# Onsager's bound, improved by the squares of the random-phase approximation: two Si–Si σ bonds of trisilane

Trisilane (H₈Si₃, SMILES [SiH3][SiH2][SiH3], with its heavy atoms numbered from the left). Bond lengths in Å: Si1–Si2, Si2–Si3 2.31. We keep 4 electrons in 4 localized RHF/6-31G orbitals, and freeze the other 46. Filled in the mean field: 1 = σ(Si2–Si3), 2 = σ(Si1–Si2). Empty: 3 = σ*(Si1–Si2), 4 = σ*(Si2–Si3). The exchange integrals (pq|pq) listed below are rounded up, to keep the repulsion positive.

H = Σ h_pq E_pq + ½ Σ (pq|rs) (E_pq E_rs − δ_qr E_ps), where E_pq = a†_p↑ a_q↑ + a†_p↓ a_q↓. It is defined by these rounded integrals, in units of 10 millihartree, with h_pq = h_qp and (pq|rs) = (qp|rs) = (rs|pq). Any others are zero.
h11 = −152, h22 = −152, h33 = −93, h44 = −93, h12 = −10, h13 = 4, h14 = −10, h23 = 10, h24 = −4, h34 = 5
(11|11) = 47, (11|22) = 26, (11|33) = 25, (11|44) = 38, (22|22) = 47, (22|33) = 38, (22|44) = 25, (33|33) = 34, (33|44) = 24, (44|44) = 34
(12|12) = 2, (13|13) = 2, (14|14) = 8, (23|23) = 8, (24|24) = 2, (34|34) = 2
(11|12) = 1, (11|23) = −6, (11|24) = 3, (11|34) = −1, (22|12) = 1, (22|13) = −3, (22|14) = 6, (22|34) = −1, (33|12) = 1, (33|13) = −1, (33|14) = 5, (44|12) = 1, (44|23) = −5, (44|24) = 1
(12|13) = −1, (12|14) = 1, (12|23) = −1, (12|24) = 1, (12|34) = −1, (13|14) = −1, (13|24) = −1, (13|34) = 1, (14|23) = −2, (23|24) = −1, (24|34) = −1

Proved bounds are rounded outwards, the gaps between them come from the printed numbers, and a number after “at most” is rounded up. Means, estimates and other approximate numbers below are rounded one at a time, so a list of them can miss its exact total in the last digit, and one that shows as zero may just be small. The bounds and gains that are used to compare choices come from unrounded coefficients, so a proof with rounded ones can differ from them. Choices that are combined are tuned again together, so their gains do not simply add.

The aim is to bound the lowest energy E of 4 electrons from below, by writing H as nonnegative operators plus a one-electron operator. Write E12 for E_pq with p = 1 and q = 2, n1 = E11, T12 = E12 + E21 and |A|² = A†A.

## The repulsion as a sum of squares

Measure the densities from their mean-field values: δn1 = n1 − 2, δn2 = n2 − 2, δn3 = n3 and δn4 = n4. Let X_pq be δn_p for p = q and T_pq for p < q, and W = ½ Σ (pq|rs) X_pq X_rs, summed over p ≤ q and r ≤ s. Then H − W = Σ h_pq E_pq + J − S. Here J is the mean field's Hartree potential less its Hartree energy, and S = ½ Σ (pr|rq) E_pq is the self-interaction:
J = −292 + 146 n1 + 146 n2 + 126 n3 + 126 n4 + 4 T12 − 6 T13 + 12 T14 − 12 T23 + 6 T24 − 4 T34
S = 29.5 n1 + 29.5 n2 + 23 n3 + 23 n4 + T12 − T13 + T14 − T23 + T24 − T34

Completing the square in each X in turn (a Cholesky factorization) writes W as a sum of squares of Hermitian operators, whose weights are all positive: δn1 24, δn2 16, δn3 1.4, δn4 1.3, T12 0.98, T13 0.33, T14 3.0, T23 2.2, T24 0.048, T34 0.46. Dropping W, as Onsager did, leaves
H ≥ −292 − 35.5 n1 − 35.5 n2 + 10 n3 + 10 n4 − 7 T12 − T13 + T14 − T23 + T24 + 2 T34
A one-electron operator is least when the lowest eigenvectors of its matrix are filled with two electrons each. Its eigenvalues, rounded down, are −42.58, −28.5, 8.07 and 12, so E ≥ −292 − 2·42.58 − 2·28.5 = −434.16. Here and below, weights and slacks are shown rounded, but the weights' signs and the bounds on the eigenvalues were checked in exact arithmetic.

## A trial state

H is small enough to diagonalize numerically, so we use the ground state and its energy to choose a short trial state, allowing up to seven configurations and 26 determinants in all. For an upper bound, mix these configurations, where |2↑0↓⟩ means a†_1↑ a†_1↓ a†_2↑ a†_4↓ acting on the vacuum, and so on:
φ1 = |2200⟩
φ2 = |2020⟩ + |0202⟩
φ3 = |↑↑↓↓⟩ − 2|↑↓↑↓⟩ + |↑↓↓↑⟩ + |↓↑↑↓⟩ − 2|↓↑↓↑⟩ + |↓↓↑↑⟩
φ4 = |2↑0↓⟩ − |2↓0↑⟩ − |↑2↓0⟩ + |↓2↑0⟩
φ5 = |2↑↓0⟩ − |2↓↑0⟩ − |↑20↓⟩ + |↓20↑⟩
φ6 = |2002⟩ + |0220⟩
The determinant |2200⟩ has the energy −2·152 − 2·152 + 47 + 47 + 4·26 − 2·2 = −414. By the Slater–Condon rules, the lower triangle of ⟨φi|H + 414|φj⟩ is
φ1: 0
φ2: 16, 202
φ3: −12, −12, 1272
φ4: 4, −4, 12, 232
φ5: −4, −4, 0, −20, 236
φ6: 4, 8, 12, 8, 0, 282
Take ψ = 100 φ1 − 8 φ2 + φ3 − 2 φ4 + φ5 − φ6. Then ⟨ψ|H + 414|ψ⟩ = −15258 and ⟨ψ|ψ⟩ = 10162, so E ≤ −414 − 15258/10162 ≤ −415.50.

## Where the slack is

Dropping W treats every X as if it could stay at zero. But in |2200⟩ a transition density T_ia, from an orbital i to an emptier orbital a, has ⟨T_ia²⟩ = n_i − n_a, so the loss should be near ½ Σ (n_i − n_a)(ia|ia) = 2 + 8 + 8 + 2 = 20. The bounds are in fact about 18.66 apart, of which ⟨W⟩ in ψ is 17.36, and 1.30 is the one-electron operator's mean in ψ above its minimum.

## Squares that nearly vanish on the ground state

The de-excitation E_ia gives zero on the mean-field state, so a square built around it wastes little. With a little T_ia added, w E_ia + c T_ia = (w + c) E_ia + c E_ai has the form of an annihilation operator of the random-phase approximation. For any C = Σ c_pq X_pq and w > 0,
|w E_ia + C|²/w = w E_ai E_ia + ½ (T_ia C + C T_ia) + C²/w + ½ [E_ai − E_ia, C].
The two middle terms come out of W. The commutator is a one-electron operator, by [E_pq, E_rs] = δ_qr E_ps − δ_ps E_rq. The first term has to be paid for by the gap between the two orbitals' levels, which are the coefficients of n_i and n_a in the bound on H above. The operator E_ai E_ia is at most 2, and vanishes if a is empty or i is full, so for any split w = u + v with u, v ≥ 0,
2u (2 − n_i) + 2v n_a − w E_ai E_ia ≥ 0.
Subtracting this from H raises level i by 2u and lowers level a by 2v. For an estimate take C = c T_ia alone. It uses up the term ½ K T_ia² of W, where K = (ia|ia), when c + c²/w = K/2, and its commutator c (n_a − n_i) then gains c for each electron that i has more than a. The levels meet when 2w + 2c reaches their gap Δ, which gives c = KΔ/(2K + 2Δ).

| excitation i → a | K | Δ | c | w | estimated gain |
| --- | --- | --- | --- | --- | --- |
| 1 → 3 | 2 | 45.5 | 0.96 | 21.8 | 1.9 |
| 1 → 4 | 8 | 45.5 | 3.402 | 19.3 | 6.8 |
| 2 → 3 | 8 | 45.5 | 3.402 | 19.3 | 6.8 |
| 2 → 4 | 2 | 45.5 | 0.96 | 21.8 | 1.9 |

Excitations that share an orbital have to share its distance from the Fermi level, so begin with the best set that share none, leaving out any that gains under a tenth as much as the largest. That is 1 → 4 and 2 → 3, for an estimated gain of 13.6. Once T_ia² is used up, W can stay positive only if its other terms with T_ia go too. So each further X_pq enters C with about (ia|pq)/(1 + 2c/w), less whatever any other squares already take of that coupling. Since all the levels have to fit around one Fermi level, we take w and its split into u and v from a numerical optimization of every coefficient, and then tune them to suit this rule for C.

For 1 → 4 take u = 7.5 and v = 7.1:
30 − 15 n1 + 14.2 n4 − 14.6 E41E14 ≥ 0
|14.6 E14 + C14|²/14.6 ≥ 0, with C14 = 3.22 T14 − 0.3 δn1 + 4.2 δn2 + 3.5 δn3 − 0.2 δn4 + 0.6 T12 − 0.7 T13 − 0.69 T23
½ [E41 − E14, C14] = −3.22 n1 + 3.22 n4 − 0.05 T14 + 0.3 T24 − 0.35 T34

For 2 → 3 take u = 7.4 and v = 7.4:
29.6 − 14.8 n2 + 14.8 n3 − 14.8 E32E23 ≥ 0
|14.8 E23 + C23|²/14.8 ≥ 0, with C23 = 3.23 T23 − 4.2 δn1 + 0.3 δn2 + 0.2 δn3 − 3.5 δn4 − 0.7 T12 − 0.7 T14 − 0.7 T24
½ [E32 − E23, C23] = −3.23 n2 + 3.23 n3 − 0.35 T13 + 0.05 T23 − 0.35 T34

Subtract all these nonnegative operators from H. An exact Cholesky factorization confirms that what remains of W is still a sum of squares. Its terms in the T_ia² are roughly
0.97 T13² + 0.037 T14² + 0.032 T23² + 0.97 T24²
Dropping it leaves
H ≥ −351.6 − 17.28 n1 − 17.47 n2 − 8.03 n3 − 7.42 n4 − 7 T12 − 0.65 T13 + 1.05 T14 − 1.05 T23 + 0.7 T24 + 2.7 T34
Its eigenvalues, rounded down, are −24.59, −10.41, −10.23 and −4.99, so E ≥ −351.6 − 2·24.59 − 2·10.41 = −421.6.

The lower bound is at most 6.10 below the upper bound. Evaluating each nonnegative part in ψ shows where that slack lies.

| part | slack |
| --- | --- |
| the bound on E41E14 | 0.22 |
| the square for 1 → 4 | 0.51 |
| the bound on E32E23 | 0.22 |
| the square for 2 → 3 | 0.50 |
| what remains of W | 4.02 |
| the one-electron part | 0.62 |
| rounding of the total and of the rows above | 0.01 |

## What to add next

- A square for another excitation takes its exchange integral out of W, but competes for the same gaps.
- The bound on E_ai E_ia is loose when both electrons have moved from i to a. Squares of pair operators can put that slack to use. A plain square leaves a loss of K − 2c = K²/(K + Δ), which is roughly twice the pair's true correlation energy, so they should win back about half of that.
- Any sum q of the δn is an integer, so q(q + 1) ≥ 0 and q(q − 1) ≥ 0. Subtracting a multiple of the first spends some of W to lower those orbitals' levels, and of the second to raise them, which can leave more room for u and v.
- A leftover term in T_ia lets the one-electron part mix i and a without paying any repulsion. Centring the squares on another density adds that density's potential, which can cancel the term.

With every coefficient optimized numerically, the inequalities used so far would give about −421.41. The table has a selection of candidates. The last column is how much each candidate would add to that, optimized in the same way (computed, not proved).

| candidate | evidence | gain |
| --- | --- | --- |
| a square for 1 → 3 | what remains of W's T13² term is 1.9 in ψ, and level 3 is now 9.3 above level 1 | 1.23 |
| a square for 2 → 4 | what remains of W's T24² term is 1.9 in ψ, and level 4 is now 10.1 above level 2 | 1.23 |
| pair squares for 1 → 4 | ½ K²/(K + Δ) ≈ 0.60 | 0.57 |
| pair squares for 2 → 3 | ½ K²/(K + Δ) ≈ 0.60 | 0.57 |
| a downward shift of levels 1 and 4 | now at −17.3 and −7.4 | 0.00 |
| an upward shift of levels 2 and 3 | now at −17.5 and −8.0 | 0.00 |
| new centres | T23 has the coefficient −1.1, and level 3 is now 9.4 above level 2 | 0.29 |

Go through the best candidates in order of gain, keeping each that still adds enough to those already kept, up to three now and two more in a second and last round. What counts as enough is set afresh in each round, from its best gain and the distance to the upper bound. Take a square for 1 → 3, a square for 2 → 4 and pair squares for 1 → 4, for a bound of about −418.44.

After that the others would add: pair squares for 2 → 3, 0.62; a downward shift of levels 1 and 4, 0.00; an upward shift of levels 2 and 3, 0.00; new centres, 0.30.

Take pair squares for 2 → 3 as well, for a bound of about −417.82.

## The improved proof

Start again from Onsager's form of H, with new weights and with operators D in place of the C. The weights are found as before, and the D follow the same rule as the C. With that rule and the rounding, the proof can fall short of the optimized bound.

With the pair operator P_p = a_p↓ a_p↑, the bound on E_ai E_ia still holds after subtracting 2u |P_i†|² + 2v |P_a|². Put in their place 2u |P_i† + t P_a†|² + 2v |P_a + t P_i|², which nearly vanish if −t is near the amplitude for moving the pair from i to a. Since 2 (P_a†P_i + P_i†P_a) = T_ia² − 2 E_ai E_ia + n_a − n_i, 2|P_i|² ≤ n_i and 2|P_a†|² ≤ 2 − n_a, that gives
2u (2 − n_i) + 2v n_a + ½ s (T_ia² + n_a − n_i) + u t² (2 − n_a) + v t² n_i − w E_ai E_ia ≥ 0,
where s = 2 (u + v) t and w = u + v + s. We round u t² and v t² up.

For 1 → 4 take u = 5.2, v = 5.3 and s = 2.9, so that t ≈ 0.14:
21 − 11.74 n1 + 11.95 n4 + 1.45 T14² − 13.4 E41E14 ≥ 0
|13.4 E14 + D14|²/13.4 ≥ 0, with D14 = 2.14 T14 − 0.4 δn1 + 4.4 δn2 + 3.8 δn3 − 0.3 δn4 + 0.7 T12 − 0.6 T13 − 0.76 T23 − 0.06 T24
½ [E41 − E14, D14] = −2.14 n1 + 2.14 n4 + 0.03 T12 − 0.05 T14 + 0.35 T24 − 0.3 T34

For 2 → 3 take u = 5.2, v = 5.3 and s = 2.9, so that t ≈ 0.14:
21 − 11.74 n2 + 11.95 n3 + 1.45 T23² − 13.4 E32E23 ≥ 0
|13.4 E23 + D23|²/13.4 ≥ 0, with D23 = 2.14 T23 − 4.4 δn1 + 0.4 δn2 + 0.3 δn3 − 3.8 δn4 − 0.7 T12 − 0.06 T13 − 0.76 T14 − 0.6 T24
½ [E32 − E23, D23] = −2.14 n2 + 2.14 n3 + 0.03 T12 − 0.35 T13 + 0.05 T23 − 0.3 T34

For 1 → 3 take u = 1.6 and v = 1.6:
6.4 − 3.2 n1 + 3.2 n3 − 3.2 E31E13 ≥ 0
|3.2 E13 + D13|²/3.2 ≥ 0, with D13 = 0.74 T13 + 0.2 δn1 − 1.8 δn2 − 0.4 δn3 − 0.6 T12 − 0.14 T14 − 0.01 T23 − 0.34 T24 + 0.6 T34
½ [E31 − E13, D13] = −0.74 n1 + 0.74 n3 + 0.005 T12 + 0.3 T13 − 0.3 T14 − 0.3 T23 − 0.07 T34

For 2 → 4 take u = 1.6 and v = 1.6:
6.4 − 3.2 n2 + 3.2 n4 − 3.2 E42E24 ≥ 0
|3.2 E24 + D24|²/3.2 ≥ 0, with D24 = 0.75 T24 + 1.8 δn1 − 0.2 δn2 + 0.4 δn4 + 0.6 T12 − 0.34 T13 − 0.01 T14 − 0.14 T23 − 0.6 T34
½ [E42 − E24, D24] = −0.75 n2 + 0.75 n4 + 0.005 T12 + 0.3 T14 + 0.3 T23 − 0.3 T24 − 0.07 T34

Subtract all these nonnegative operators from H. An exact Cholesky factorization confirms that what remains of W is still a sum of squares. Its terms in the T_ia² are roughly
0.026 T13² + 0.019 T14² + 0.019 T23² + 0.011 T24²
Dropping it leaves
H ≥ −346.8 − 17.68 n1 − 17.67 n2 − 8.03 n3 − 8.04 n4 − 7.07 T12 − 0.95 T13 + 1.05 T14 − 1.05 T23 + 0.95 T24 + 2.74 T34
Its eigenvalues, rounded down, are −25.03, −10.61, −10.5 and −5.3, so E ≥ −346.8 − 2·25.03 − 2·10.61 = −418.08.

The lower bound is at most 2.58 below the upper bound. Evaluating each nonnegative part in ψ shows where that slack lies.

| part | slack |
| --- | --- |
| the bound on E41E14 | 0.12 |
| the square for 1 → 4 | 0.18 |
| the bound on E32E23 | 0.12 |
| the square for 2 → 3 | 0.18 |
| the bound on E31E13 | 0.09 |
| the square for 1 → 3 | 0.42 |
| the bound on E42E24 | 0.09 |
| the square for 2 → 4 | 0.43 |
| what remains of W | 0.30 |
| the one-electron part | 0.65 |

## Result

So −418.08 ≤ E ≤ −415.50 is proved for this Hamiltonian. The window is 2.58 wide (about 26 millihartree), against the 1.5 by which the upper bound lies below the mean-field determinant. Diagonalizing in floating point gives E ≈ −415.57, which isn't part of the proof.

# The same method for 4 electrons in 4 orbitals of trisilane with its Si1–Si2 and Si2–Si3 bonds stretched to 4.85 Å

Trisilane (H₈Si₃, SMILES [SiH3][SiH2][SiH3], with its heavy atoms numbered from the left), with its Si1–Si2 and Si2–Si3 bonds stretched from 2.31 to 4.85 Å. We keep 4 electrons in 4 localized RHF/6-31G orbitals, and freeze the other 46. Filled in the mean field: 1 = sp(Si2), 2 = sp(Si1) − sp(Si3). Empty: 3 = sp(Si1) + sp(Si3), 4 = p(Si2). The exchange integrals (pq|pq) listed below are rounded up, to keep the repulsion positive.

H = Σ h_pq E_pq + ½ Σ (pq|rs) (E_pq E_rs − δ_qr E_ps), where E_pq = a†_p↑ a_q↑ + a†_p↓ a_q↓. It is defined by these rounded integrals, in millihartree, with h_pq = h_qp and (pq|rs) = (qp|rs) = (rs|pq). Any others are zero.
h11 = −1105, h22 = −741, h33 = −697, h44 = −865, h13 = 70, h24 = −58
(11|11) = 411, (11|22) = 155, (11|33) = 152, (11|44) = 328, (22|22) = 219, (22|33) = 218, (22|44) = 152, (33|33) = 222, (33|44) = 145, (44|44) = 341
(12|12) = 14, (13|13) = 21, (14|14) = 54, (23|23) = 132, (24|24) = 21, (34|34) = 16
(11|13) = −65, (11|24) = 47, (22|13) = 15, (22|24) = −21, (33|13) = 15, (33|24) = −24, (44|13) = −44, (44|24) = 50
(12|14) = 15, (12|23) = 34, (12|34) = −13, (13|24) = −16, (14|23) = 4, (14|34) = −11, (23|34) = −42

The aim is to bound the lowest energy E of 4 electrons from below, by writing H as nonnegative operators plus a one-electron operator.

## The repulsion as a sum of squares

Measure the densities from their mean-field values: δn1 = n1 − 2, δn2 = n2 − 2, δn3 = n3 and δn4 = n4. Then H − W = Σ h_pq E_pq + J − S.
J = −1880 + 1132 n1 + 748 n2 + 740 n3 + 960 n4 − 100 T13 + 52 T24
S = 250 n1 + 193 n2 + 195.5 n3 + 216 n4 − 13.5 T13 + T24

Completing the square in each X in turn (a Cholesky factorization) writes W as a sum of squares of Hermitian operators, whose weights are all positive: δn1 206, δn2 80, δn3 2.5, δn4 35, T12 7.0, T13 0.47, T14 19, T23 11, T24 0.23, T34 0.40. Dropping W, as Onsager did, leaves
H ≥ −1880 − 223 n1 − 186 n2 − 152.5 n3 − 121 n4 − 16.5 T13 − 7 T24
Its eigenvalues, rounded down, are −226.7, −186.8, −148.9 and −120.3, so E ≥ −1880 − 2·226.7 − 2·186.8 = −2707.

## A trial state

H is small enough to diagonalize numerically, so we use the ground state and its energy to choose a short trial state, allowing up to seven configurations and 26 determinants in all. For an upper bound, mix these configurations, where |2↑0↓⟩ means a†_1↑ a†_1↓ a†_2↑ a†_4↓ acting on the vacuum, and so on:
φ1 = |2200⟩
φ2 = |2020⟩
φ3 = |↑↑↓↓⟩ + |↑↓↑↓⟩ − 2|↑↓↓↑⟩ − 2|↓↑↑↓⟩ + |↓↑↓↑⟩ + |↓↓↑↑⟩
φ4 = |0202⟩
φ5 = |0022⟩
φ6 = |2↑0↓⟩ − |2↓0↑⟩
φ7 = |↑2↓0⟩ − |↓2↑0⟩
The determinant |2200⟩ has the energy −2·1105 − 2·741 + 411 + 219 + 4·155 − 2·14 = −2470. By the Slater–Condon rules, the lower triangle of ⟨φi|H + 2470|φj⟩ is
φ1: 0
φ2: 132, 65
φ3: 96, −78, 744
φ4: 54, 0, −78, 384
φ5: 0, 54, 96, 132, 457
φ6: 0, −84, 348, −30, 0, 272
φ7: 2, −68, 426, −22, 0, −38, 356
Take ψ = 50 φ1 − 42 φ2 − 3 φ3 − 8 φ4 + 6 φ5 − 6 φ6 − 4 φ7. Then ⟨ψ|H + 2470|ψ⟩ = −564616 and ⟨ψ|ψ⟩ = 4576, so E ≤ −2470 − 564616/4576 ≤ −2593.3.

## Where the slack is

Dropping W treats every X as if it could stay at zero. But in |2200⟩ a transition density T_ia, from an orbital i to an emptier orbital a, has ⟨T_ia²⟩ = n_i − n_a, so the loss should be near ½ Σ (n_i − n_a)(ia|ia) = 21 + 54 + 132 + 21 = 228. The bounds are in fact about 113.7 apart, of which ⟨W⟩ in ψ is 63.4, and 50.2 is the one-electron operator's mean in ψ above its minimum. Rounding accounts for the remaining 0.1.

## Squares that nearly vanish on the ground state

| excitation i → a | K | Δ | c | w | estimated gain |
| --- | --- | --- | --- | --- | --- |
| 1 → 3 | 21 | 70.5 | 8 | 27 | 16 |
| 1 → 4 | 54 | 102 | 17.7 | 33 | 35 |
| 2 → 3 | 132 | 33.5 | 13.4 | 3 | 27 |
| 2 → 4 | 21 | 65 | 8 | 25 | 16 |

Excitations that share an orbital have to share its distance from the Fermi level, so begin with the best set that share none, leaving out any that gains under a tenth as much as the largest. That is 1 → 4 and 2 → 3, for an estimated gain of 62. Once T_ia² is used up, W can stay positive only if its other terms with T_ia go too. So each further X_pq enters C with about (ia|pq)/(1 + 2c/w), less whatever any other squares already take of that coupling.

For 1 → 4 take u = 1 and v = 4:
4 − 2 n1 + 8 n4 − 5 E41E14 ≥ 0
|5 E14 + C14|²/5 ≥ 0, with C14 = 9.3 T14 + 3 T12 + 0.3 T23 − 2 T34
½ [E41 − E14, C14] = −9.3 n1 + 9.3 n4 + T13 + 1.5 T24

For 2 → 3 take u = 4 and v = 2:
16 − 8 n2 + 4 n3 − 6 E32E23 ≥ 0
|6 E23 + C23|²/6 ≥ 0, with C23 = 16.9 T23 + 5 T12 + 0.4 T14 − 6 T34
½ [E32 − E23, C23] = −16.9 n2 + 16.9 n3 + 2.5 T13 + 3 T24

Subtract all these nonnegative operators from H. An exact Cholesky factorization confirms that what remains of W is still a sum of squares. Its terms in the T_ia² are roughly
11 T13² + 0.38 T14² + 1.5 T23² + 11 T24²
Dropping it leaves
H ≥ −1900 − 211.7 n1 − 161.1 n2 − 173.4 n3 − 138.3 n4 − 20 T13 − 11.5 T24
Its eigenvalues, rounded down, are −220.3, −165.9, −164.9 and −133.6, so E ≥ −1900 − 2·220.3 − 2·165.9 = −2672.4.

The lower bound is at most 79.1 below the upper bound.

| part | slack |
| --- | --- |
| the bound on E41E14 | 0.6 |
| the square for 1 → 4 | 22.3 |
| the bound on E32E23 | 5.2 |
| the square for 2 → 3 | 2.1 |
| what remains of W | 18.7 |
| the one-electron part | 30.2 |

## What to add next

With every coefficient optimized numerically, the inequalities used so far would give about −2671.3. The table has a selection of candidates. The last column is how much each candidate would add to that, optimized in the same way (computed, not proved).

| candidate | evidence | gain |
| --- | --- | --- |
| a square for 1 → 3 | what remains of W's T13² term is 13 in ψ, and level 3 is now 38 above level 1 | 27.5 |
| a square for 2 → 4 | what remains of W's T24² term is 13 in ψ, and level 4 is now 23 above level 2 | 18.7 |
| pair squares for 1 → 4 | ½ K²/(K + Δ) ≈ 9.3 | 2.7 |
| pair squares for 2 → 3 | ½ K²/(K + Δ) ≈ 52.6 | 3.1 |
| a downward shift of levels 2 and 3 | now at −161 and −173 | 0.0 |
| an upward shift of levels 2 and 3 | now at −161 and −173 | 0.0 |
| new centres | T13 has the coefficient −20, and level 3 is now 38 above level 1 | 13.0 |

Take a square for 1 → 3 and a square for 2 → 4, for a bound of about −2630.4. We also tried new centres on top of the two taken, but the gain was only 3.9.

After that the others would add: pair squares for 1 → 4, 4.3; pair squares for 2 → 3, 1.4; a downward shift of levels 2 and 3, 0.0; an upward shift of levels 2 and 3, 0.0; new centres, 3.9.

Take pair squares for 1 → 4 as well, for a bound of about −2626.1.

## The improved proof

Start again from Onsager's form of H, with new weights and with operators D in place of the C.

For 1 → 4 take u = 0, v = 7 and s = 8, so that t ≈ 0.57:
−1.7 n1 + 18 n4 + 4 T14² − 15 E41E14 ≥ 0
|15 E14 + D14|²/15 ≥ 0, with D14 = 12.5 T14 + 5.5 T12 + T23 − 3.9 T34
½ [E41 − E14, D14] = −12.5 n1 + 12.5 n4 + 1.95 T13 + 2.75 T24

For 2 → 3 take u = 1 and v = 1:
4 − 2 n2 + 2 n3 − 2 E32E23 ≥ 0
|2 E23 + D23|²/2 ≥ 0, with D23 = 10.5 T23 + 2.9 T12 + 0.1 T14 − 3.6 T34
½ [E32 − E23, D23] = −10.5 n2 + 10.5 n3 + 1.45 T13 + 1.8 T24

For 1 → 3 take u = 12 and v = 0:
48 − 24 n1 − 12 E31E13 ≥ 0
|12 E13 + D13|²/12 ≥ 0, with D13 = 6.2 T13 − 28.1 δn1 + 4.7 δn2 + 4.2 δn3 − 15.9 δn4 − 4.8 T24
½ [E31 − E13, D13] = −6.2 n1 + 6.2 n3 − 16.15 T13

For 2 → 4 take u = 0 and v = 6:
12 n4 − 6 E42E24 ≥ 0
|6 E24 + D24|²/6 ≥ 0, with D24 = 4.7 T24 + 9.5 δn1 − 6.6 δn2 − 8 δn3 + 14.4 δn4 − 2.4 T13
½ [E42 − E24, D24] = −4.7 n2 + 4.7 n4 − 10.5 T24

Subtract all these nonnegative operators from H. An exact Cholesky factorization confirms that what remains of W is still a sum of squares. Its terms in the T_ia² are roughly
0.14 T13² + 0.078 T14² + 0.31 T23² + 0.20 T24²
Dropping it leaves
H ≥ −1932 − 178.6 n1 − 168.8 n2 − 171.2 n3 − 168.2 n4 − 3.75 T13 − 1.05 T24
Its eigenvalues, rounded down, are −180.2, −169.7, −169.6 and −167.5, so E ≥ −1932 − 2·180.2 − 2·169.7 = −2631.8.

The lower bound is at most 38.5 below the upper bound.

| part | slack |
| --- | --- |
| the bound on E41E14 | 3.0 |
| the square for 1 → 4 | 11.5 |
| the bound on E32E23 | 1.7 |
| the square for 2 → 3 | 1.9 |
| the bound on E31E13 | 1.0 |
| the square for 1 → 3 | 2.4 |
| the bound on E42E24 | 0.5 |
| the square for 2 → 4 | 2.3 |
| what remains of W | 9.1 |
| the one-electron part | 5.0 |
| rounding of the total and of the rows above | 0.1 |

## Result

So −2631.8 ≤ E ≤ −2593.3 is proved for this Hamiltonian. The window is 38.5 millihartree wide, against the 123.3 by which the upper bound lies below the mean-field determinant. Diagonalizing in floating point gives E ≈ −2594.3, which isn't part of the proof.